Slowest relaxation of a stirred mixture of 3 species

N particles react by
2A ⇌ A + C, k = 1 forward, 3 back
A + B ⇌ A + C, k = 1 forward, 2 back
A + B ⇌ B + C, k = 1 forward, 3 back
A + C ⇌ 2B, k = 4 forward, 3 back
at rates k·nn′/N, or k·n(n − 1)/N for like reactants. Bound the master equation's least nonzero decay rate Δ, over all compositions, as N → ∞.

All bounds are rounded outwards (lower ones down, upper ones up). The percentage width comes from the printed bounds.

Write dp/dt = −Hp/N. Detailed balance holds at A:B:C = 3:2:1, so H is similar to a sum of positive terms hᵢⱼ, one for each pair of particles. Two particles: H = [[2,0,−3,0,0], [0,2,−2,0,−3], [−2,−1,9,−6,0], [0,0,−4,6,0], [0,−1,0,0,3]] on AA,AB,AC,BB,BC; and H = 0 on any other pair. So a pair term has norm at most 13.104.

Upper bounds. The fractions obey a′ = −a² − ab − ac + 3b² + 3bc, b′ = −ab + 10ac − 6b², c′ = a² + 2ab − 9ac + 3b² − 3bc. Near an equilibrium, linear observables are eigenfunctions up to an error of order 1/√N, so each nonzero eigenvalue x of the linearized dynamics is at least Δ. Among the species present, its matrix is minus the Jacobian. For absent species it is instead minus the rate matrix of one such particle in that background, which counts as lost when a reaction leaves two of them. For example, by composition A:B:C,
0:0:1 has [[9,0,0], [0,3,0], [0,0,0]], x(x − 3)(x − 9) = 0, so Δ ≤ 3.
3:2:1 has [[9,−12,−3], [−8,27,−30], [−1,−15,33]]/6, x(2x² − 23x + 49) = 0, so Δ ≤ (23 − √137)/4 ≤ 2.8239.

Lower bounds. H² sums products of pair terms that coincide (≥ 0), share one particle (T) or are disjoint (R ≥ 0). If T + tR ≥ κH for n particles and some fixed t, averaging over the n-subsets of N particles gives T + tR(n − 3)/(N − 3) ≥ κH(N − 2)/(n − 2). For large N the left side is at most H², so Δ ≥ κ/(n − 2). For n = 3, κ is the least generalized eigenvalue away from the zero mode. On the class of connected states on which H acts:
AAA,AAB,AAC,ABB,ABC,ACC,BBB,BBC,BCC: H = [[6,0,−6,0,0,0,0,0,0], [0,6,−4,0,−6,0,0,0,0], [−6,−2,20,−6,0,−6,0,0,0], [0,0,−8,10,−2,0,0,−6,0], [0,−4,0,−2,14,−4,−18,0,−6], [0,0,−2,0,−1,18,0,−6,0], [0,0,0,0,−4,0,18,0,0], [0,0,0,−2,0,−8,0,12,0], [0,0,0,0,−1,0,0,0,6]], T = [[42,6,−90,18,0,36,0,0,0], [12,40,−60,18,−72,48,54,0,36], [−90,−30,268,−90,24,−162,0,54,0], [24,12,−120,86,−26,104,0,−102,12], [0,−48,32,−26,172,−84,−306,18,−90], [12,8,−54,26,−21,162,18,−90,0], [0,8,0,0,−68,16,216,0,24], [0,0,24,−34,6,−120,0,120,0], [0,4,0,2,−15,0,18,0,18]], κ = 0.9861
So Δ ≥ 0.986.

Lower bounds on Δ as n grows. Knabe's version uses only the n-particle gap ε and the pair term's norm, and the other columns are κ/(n − 2):
n | largest matrix | gap ε of H ≥ | Knabe (ε − 13.104)/(n − 2) | t = 0 | t = 1 | t = 100 | seconds
3 | 9 | 3.311 | none | 0.986 | 0.986 | 0.986 | 0.01
4 | 14 | 6.691 | none | 1.40 | 1.63 | 2.42 | 0.02
5 | 20 | 10.23 | none | 1.59 | 2.003 | 2.70 | 0.02
7 | 35 | 16.24 | 0.6272 | 1.73 | 2.42 | 2.812 | 0.02
10 | 65 | 24.94 | 1.4795 | 1.79 | 2.63 | 2.8201 | 0.04
15 | 135 | 39.13 | 2.002 | 1.81 | 2.71 | 2.8216 | 0.09
25 | 350 | 67.4 | 2.36 | 1.82 | 2.765 | 2.8226 | 0.6

So 2.8226 ≤ Δ ≤ 2.8239, a width of 0.046% of the upper bound. A worst state (uncertified) at n = 25, t = 100 has mean composition 50:33:17%, against 50:33:17% for the best equilibrium above.